Building the Kantorovich potential of five electrons on 12 sites of a honeycomb lattice

A finite lattice model has five electrons, at most one per site. Along two unit vectors at 60°, the sites are A (3,0), B (5,0), C (6,0), D (3,1), E (4,1), F (6,1), G (7,1), H (1,2), J (4,2), K (5,2), L (0,3), M (5,3):

     A   B C
      D E   F G
   H     J K
  L         M

The gate-screened pair energy 120(1/r − 1/√(r² + 4)) is rounded to w = 66, 24, 18, 9, 7, 5, 4, 3, 3, 2, 2, 2, 1, 1, 1 at squared distances r² = 1, 3, 4, 7, 9, 12, 13, 16, 19, 21, 25, 27, 28, 31, 39. The mean occupations are ρ = A 0.1, B 0.3, C 0.4, D 0.1, E 0.3, F 0.8, G 0.9, H 0.1, J 0.5, K 0.9, L 0.1, M 0.5. A plan is a mixture of configurations (lists of occupied sites) with these means, and V is the least mean repulsion of any plan. No quantum state with these occupations has less.

The pair energies are
   B  C  D  E  F  G  H  J  K  L  M
A 18  7 66 24  4  2 18  9  5  7  3
B    66 24 66 24  9  5 24 18  3  7
C        9 24 66 24  3 18 24  2  9
D          66  7  3 24 24  9  9  5
E             18  7  9 66 24  5  9
F                66  2 24 66  1 24
G                    1  9 24  1 18
H                       7  3 66  2
J                         66  4 24
K                             2 66
L                                2

Given any potential u on the sites, call a configuration's repulsion minus its sum of u its net energy. If c is the lowest of the 792 net energies, averaging gives V ≥ c + Σ u_i ρ_i. Start from the Hartree potential Σ_{j≠i} w_ij ρ_j, rounded: u = A 40, B 110, C 139, D 71, E 120, F 183, G 103, H 26, J 137, K 165, L 18, M 116. The lowest is CDFJM, with c = 210 − 139 − 71 − 183 − 137 − 116 = −436, so V ≥ −436 + 654.2 = 218.2.

If every lowest configuration has at most k electrons in a set S, but ρ(S) > k, raising u on S by δ gains δ(ρ(S) − k), until a fuller configuration ties. Each step scans many sets for an S with a large gain. It lists the configurations that are lowest, then one that ties with them soonest and its present net energy.
1. S = FK has ρ = 1.7 but gets 1 from CDFJM. BDFKM has 2 there, at 250 − 110 − 71 − 183 − 165 − 116 = −395, so δ = 41. Now u = (40, 110, 139, 71, 120, 224, 103, 26, 137, 206, 18, 116), c = −477, V ≥ 246.9.
2. S = GJK has ρ = 2.3 but gets 1 from BDFKM, CDFJM. BDFGK has 2 there, at 250 − 110 − 71 − 224 − 103 − 206 = −464, so δ = 13. Now u = (40, 110, 139, 71, 120, 224, 116, 26, 150, 219, 18, 116), c = −490, V ≥ 263.8.
3. S = AGKM has ρ = 2.4 but gets at most 2 from BDFGK, BDFKM, BFHJK, CDFJK, CDFJM. CEGKM has 3 there, at 229 − 139 − 120 − 116 − 219 − 116 = −481, so δ = 9. Now u = (49, 110, 139, 71, 120, 224, 125, 26, 150, 228, 18, 125), c = −508, V ≥ 267.4.
4. S = CFGHJKLM has ρ = 4.2 but gets at most 4 from BDFGK, BDFKM, CEGKM. CGHJK has 5 there, at 179 − 139 − 125 − 26 − 150 − 228 = −489, so δ = 19. Now u = (49, 110, 158, 71, 120, 243, 144, 45, 169, 247, 37, 144), c = −584, V ≥ 271.2.
5. S = ADFGKLM has ρ = 3.4 but gets at most 3 from CEGKM, CGHJK. CDFKM has 4 there, at 285 − 158 − 71 − 243 − 247 − 144 = −578, so δ = 6. Now u = (55, 110, 158, 77, 120, 249, 150, 45, 169, 253, 43, 150), c = −602, V ≥ 273.6.
6. S = ABCFGHKLM has ρ = 4.1 but gets 4 from CDFKM, CEGKM. BFKLM has 5 there, at 213 − 110 − 249 − 253 − 43 − 150 = −592, so δ = 10. Now u = (65, 120, 168, 77, 120, 259, 160, 55, 169, 263, 53, 160), c = −642, V ≥ 274.6.
7. S = FGH has ρ = 1.8 but gets 1 from BFKLM, CDFKM, CEGKM. AFGJK has 2 there, at 275 − 65 − 259 − 160 − 169 − 263 = −641, so δ = 1. Now u = (65, 120, 168, 77, 120, 260, 161, 56, 169, 263, 53, 160), c = −643, V ≥ 275.4.
8. S = CFG has ρ = 2.1 but gets at most 2 from AFGJK, BFGJK, BFGKL, BFKLM, CDFKM, CEGKM, EFGKL, FGJKL. CFGJM has 3 there, at 282 − 168 − 260 − 161 − 169 − 160 = −636, so δ = 7. Now u = (65, 120, 175, 77, 120, 267, 168, 56, 169, 263, 53, 160), c = −657, V ≥ 276.1.
9. S = FGHKM has ρ = 3.2 but gets 3 from AFGJK, BFGJK, BFGKL, CDFKM, CEGKM, CFGJM, EFGKL, FGJKL. BFGHK has 4 there, at 218 − 120 − 267 − 168 − 56 − 263 = −656, so δ = 1. Now u = (65, 120, 175, 77, 120, 268, 169, 57, 169, 264, 53, 161), c = −660, V ≥ 276.3.

The lowest configurations can now be mixed into ρ, and such a plan attains the bound:
probability | configuration | repulsion | sum of u
0.2 | BFGJK | 24 + 9 + 24 + 18 + 66 + 24 + 66 + 9 + 24 + 66 = 330 | 990
0.2 | CEGKM | 24 + 24 + 24 + 9 + 7 + 24 + 9 + 24 + 18 + 66 = 229 | 889
0.1 | AFGJK | 4 + 2 + 9 + 5 + 66 + 24 + 66 + 9 + 24 + 66 = 275 | 935
0.1 | BFGHK | 24 + 9 + 5 + 18 + 66 + 2 + 66 + 1 + 24 + 3 = 218 | 878
0.1 | CDFKM | 9 + 66 + 24 + 9 + 7 + 9 + 5 + 66 + 24 + 66 = 285 | 945
0.1 | CFGJM | 66 + 24 + 18 + 9 + 66 + 24 + 24 + 9 + 18 + 24 = 282 | 942
0.1 | EFGKM | 18 + 7 + 24 + 9 + 66 + 66 + 24 + 24 + 18 + 66 = 322 | 982
0.1 | FGJKL | 66 + 24 + 66 + 1 + 9 + 24 + 1 + 66 + 4 + 2 = 263 | 923
Hence V = 0.2·330 + 0.2·229 + 0.1·275 + 0.1·218 + 0.1·285 + 0.1·282 + 0.1·322 + 0.1·263 = 276.3, which is 50.73 below the mean field, Σ_{i<j} w_ij ρ_i ρ_j = 327.03. Relative to that 50.73, the gap was 115% initially, 25% after step 2, 5.3% after step 5, 1.8% after step 7 and 0.39% after step 8.

An error in the potential leaves the bound valid, at this price:
change | a lowest configuration | change in c | change in Σ u_i ρ_i | loss
u_G + 5 | AFGJK | −5 | 4.5 | 0.5
u_G − 5 | CDFKM | 0 | −4.5 | 4.5
u_J + 5 | AFGJK | −5 | 2.5 | 2.5
u_J − 5 | BFGHK | 0 | −2.5 | 2.5
u_B + 5 | BFGHK | −5 | 1.5 | 3.5
u_B − 5 | AFGJK | 0 | −1.5 | 1.5
u_D + 5 | CDFKM | −5 | 0.5 | 4.5
u_D − 5 | AFGJK | 0 | −0.5 | 0.5